The saturation field of the spin-3/2 Heisenberg bond-alternating chain with biquadratic exchange

Each cell n ∈ ℤ has spins aₙ and bₙ of length 3/2 (ħ = 1), and

H = H₀ − h Sᶻ_total, with H₀ = Σₙ [aₙ·bₙ + 1.5 bₙ·aₙ₊₁ − 0.5 (aₙ·bₙ)² − 0.75 (bₙ·aₙ₊₁)²].

Bracket h_sat, the least h at which the polarized state is a ground state.

Bounds, and their ratios to the one-magnon threshold h₁, are rounded outwards (lower ones down, upper ones up). Those ratios and the excesses come from the printed numbers.

The polarized state has ⟨H₀⟩ = 9/4 + 1.5 × 9/4 − 0.5 × 81/16 − 0.75 × 81/16 = −45/64 per cell. A magnon (one spin lowered by a step) of momentum k costs an eigenvalue of h + T, where the Hermitian matrix T has

T_aa = −0.9375, T_bb = −0.9375, T_ab = 0.375 + 0.5625 e^(−ik).

With u = cos k, det(h + T) = h² − 1.875h − (27/64)u + 27/64. This is h(h − 1.875) at k = 0 and (h − 0.75)(h − 1.125) at k = π. Over all k, the largest root in h occurs at k = 0. Below it a magnon lowers the energy, so h_sat ≥ h₁ = 1.875, where det(h + T) = −(27/64)(u − 1).

N magnons that change H₀ by E prove h_sat ≥ −E/N. A site named twice is lowered twice. On Bloch sums of the magnon pairs a₁a₁, a₁b₁, b₁b₁ and b₁a₂ with momentum 0, H₀ changes by [[−5.625, 1.25√3, −3.75, 1.875√3], [1.25√3, −3.625, 1.25√3, 0], [−3.75, 1.25√3, −5.625, 1.875√3], [1.875√3, 0, 1.875√3, −4.5]], with lowest level at most −12.8978, so h_sat ≥ 6.4489, above h₁. Each row below limits the span from the first magnon to the last, in sites ordered a₁, b₁, a₂, …, which cramps the larger N.

N | greatest span | states | momentum | mean span | h_sat ≥ | above h₁?
2 | 48 | 98 | 0 | 0.3 | 6.4588 | yes
3 | 24 | 650 | 0 | 0.6 | 7.3288 | yes
4 | 12 | 908 | 0 | 2.9 | 6.5214 | yes
5 | 8 | 956 | 0 | 3.9 | 6.9714 | yes
6 | 6 | 784 | 0 | 4.1 | 7.2056 | yes

The three magnons favour a₁a₁a₁ (26%), b₁b₁b₁ (26%) and b₁b₁a₂ (14%), with the rest spread over other configurations.

From above, H is the sum of the translates of

K = a₁·b₁ + (3/2) b₁·a₂ − (1/2) (a₁·b₁)² − (3/4) (b₁·a₂)² − h[(1/2) (aᶻ₁ + aᶻ₂) + bᶻ₁],

whose polarized state lies below all its states with 1, 2, 3 and 4 magnons beyond h ≈ 1.945, 7.338, 8.6143 and 7.422 respectively (no larger number needs more than the highest of these), so h_sat ≤ 8.615. Longer runs of sites, and added terms that cancel between translates, give these upper bounds:

best cluster tried of each length | equal shares | best terms added | excess over 7.3288 | time
a₁b₁a₂ | 8.615 | 7.993 | 9.1% | 0.1 s
b₁…a₃ | 9.795 | 7.473 | 2.0% | 0.2 s
a₁…a₃ | 9.286 | 7.352 | 0.32% | 2 s

So 7.3288 ≤ h_sat ≤ 7.352, which is 3.9 to 4.0 times h₁. The lower bound comes from the row with N = 3 and greatest span 24, and the upper from the row a₁…a₃, by separate certificates that are not printed.

With coupling g on (bₙ·aₙ₊₁)², and 2, 3 and 4 magnons kept within spans of only 32, 16 and 10 sites, which can understate or hide their binding:

g | h₁ | reached at | from 2 to 4 magnons | best upper bound on a₁…a₃
−0.375 | 3.5625 | k = 0 | 6.6412 (N = 3) | 6.7016
−1.125 | 0.75 | k = π | 8.2360 (N = 3) | 8.2452
−1.5 | 0.75 | k = π | 9.2409 (N = 3) | 9.2456
−2.25 | 0.75 | k = π | 11.3673 (N = 3) | 11.3693
−3 | 0.75 | k = π | 13.5554 (N = 3) | 13.5566